Bounds on BHeH⁶⁺ (isosceles triangle with apex angle 120°, R = 1 bohr) carried over from other molecules

Two electrons move in the continuum around fixed nuclei: He and H are each a distance R from B, at an angle of 120°, where R = 1. In atomic units Ĥ = h₁ + h₂ + 1/r₁₂, with h = −∇²/2 − 2/r_He − 5/r_B − 1/r_H. Energies omit the nuclear repulsion, 5/1 + 10/1 + 2/1.732 ≈ 16.155. The point group is Cs, with He at (0.82, 0, 0), B at (−0.17, −0.13, 0) and H at (−0.78, 0.66, 0). How well do certified results for other charges and sizes bound the energy E of its lowest singlet and triplet, with no new integral?

Bounds are rounded outwards (lower ones down, upper ones up), with L/κ and its weighted sum rounded down. Percentages come from the printed numbers.

Let another molecule have the certified lower bound L, and fit on some of these centres when enlarged κ times. Scaling gives κT − ΣZ/r + 1/r₁₂ ≥ L/κ with its charges Z, where T is the kinetic energy. From a library of solved molecules of comparable charge and size, a linear program picks some, with weights w that use no more repulsion than Ĥ has (Σw ≤ 1), and leave a share t = 1 − Σwκ ≥ 0 of T. If charges totalling z are still missing, they and tT are bounded like a hydrogenic atom, which costs z²/t for singlets and 5z²/(8t) for triplets. Then E is at least Σ wL/κ less that cost. Each row names a molecule, its charges and the centres that it is put on, and κ is the first two centres' distance here over that in the molecule (rounded up if irrational).

singlets of diatomics | L | κ | Z at He | Z at B | Z at H | L/κ | w
BLi⁶⁺ (5, 3) on B, He | −28.180 | 1/1 = 1 | 3 | 5 | 0 | −28.180 | 2/3
BLi⁶⁺ (5, 3) on B, H | −28.180 | 1/1 = 1 | 0 | 5 | 3 | −28.180 | 1/3
weighted sum |  | 1 | 2 | 5 | 1 | −28.1800 | 1

No charge is missing, so E ≥ −28.1800.

singlets of up to three centres | L | κ | Z at He | Z at B | Z at H | L/κ | w
BH₂⁵⁺ (1, 5, 1) on He, B, H | −26.043 | 1/1 = 1 | 1 | 5 | 1 | −26.043 | 0.2
LiHe₂⁵⁺ (2, 3, 2) on He, B, H | −11.325 | 1/2 = 0.5 | 2 | 3 | 2 | −22.650 | 0.2
CHeH⁷⁺ (2, 6, 1) on He, B, H | −39.948 | 1/0.8 = 1.25 | 2 | 6 | 1 | −31.959 | 0.4
BLi⁶⁺ (5, 3) on B, He | −28.180 | 1/1 = 1 | 3 | 5 | 0 | −28.180 | 0.2
weighted sum |  | 1 | 2 | 5 | 1 | −28.1582 | 1

No charge is missing, so E ≥ −28.1582. From above, the library's best singlet trial function for this shape, that of BH₂⁵⁺ (1, 5, 1) on He, B, H, with κ = 1, has T ≤ 22.009, 1/r₁₂ ≤ 2.812 and Σ1/r ≥ 2.012 at He/H and 9.367 at B, so E ≤ 22.009 + (2.812 − 3·2.012 − 5·9.367) ≤ −28.050.

triplets of diatomics | L | κ | Z at He | Z at B | Z at H | L/κ | w
BLi⁶⁺ (5, 3) on B, He | −23.838 | 1/1 = 1 | 3 | 5 | 0 | −23.838 | 2/3
BLi⁶⁺ (5, 3) on B, H | −23.838 | 1/1 = 1 | 0 | 5 | 3 | −23.838 | 1/3
weighted sum |  | 1 | 2 | 5 | 1 | −23.8380 | 1

No charge is missing, so E ≥ −23.8380.

triplets of up to three centres | L | κ | Z at He | Z at B | Z at H | L/κ | w
BeHe₂⁶⁺ (2, 4, 2) on He, B, H | −15.496 | 1/1.5 = 2/3 | 2 | 4 | 2 | −23.244 | 0.225
BeHe₂⁶⁺ (2, 4, 2) on He, B, H | −17.874 | 1/1 = 1 | 2 | 4 | 2 | −17.874 | 0.025
CHeH⁷⁺ (2, 6, 1) on He, B, H | −29.869 | 1/0.8 = 1.25 | 2 | 6 | 1 | −23.896 | 0.5
BeHe⁴⁺ (4, 2) on B, He | −13.829 | 1/1.25 = 0.8 | 2 | 4 | 0 | −17.287 | 0.25
weighted sum |  | 1 | 2 | 5 | 1 | −21.9465 | 1

No charge is missing, so E ≥ −21.9465. From above, the library's best triplet trial function for this shape, that of CHeH⁷⁺ (2, 6, 1) on He, B, H, with κ = 1.25, has T ≤ 23.557, 1/r₁₂ ≤ 1.310 and Σ1/r ≥ 3.818 at He, 7.504 at B and 2.067 at H, so E ≤ 23.557/1.25² + (1.310 − 2·3.818 − 5·7.504 − 2.067)/1.25 ≤ −21.653.

Solving this system directly shows the losses. In brackets is each bound's distance from the direct upper bound, relative to the ionization energy (the ion's ground energy, from a separate trial function, less this level's upper bound: −15.514 + 28.070 = 12.556 for ¹A′, −15.514 + 21.729 = 6.215 for ³A′):

spin | direct enclosure | direct, without electron repulsion | carried lower bounds | carried upper bound
singlet | [−28.0708392, −28.0707553] | −31.034 (24%) | −28.1800 (0.87%), −28.1582 (0.70%) | −28.050 (0.17%)
triplet | [−21.730310, −21.729555] | −22.828 (18%) | −23.8380 (34%), −21.9465 (3.5%) | −21.653 (1.2%)

The carried bounds alone put the triplet at least 6.1035 above the singlet.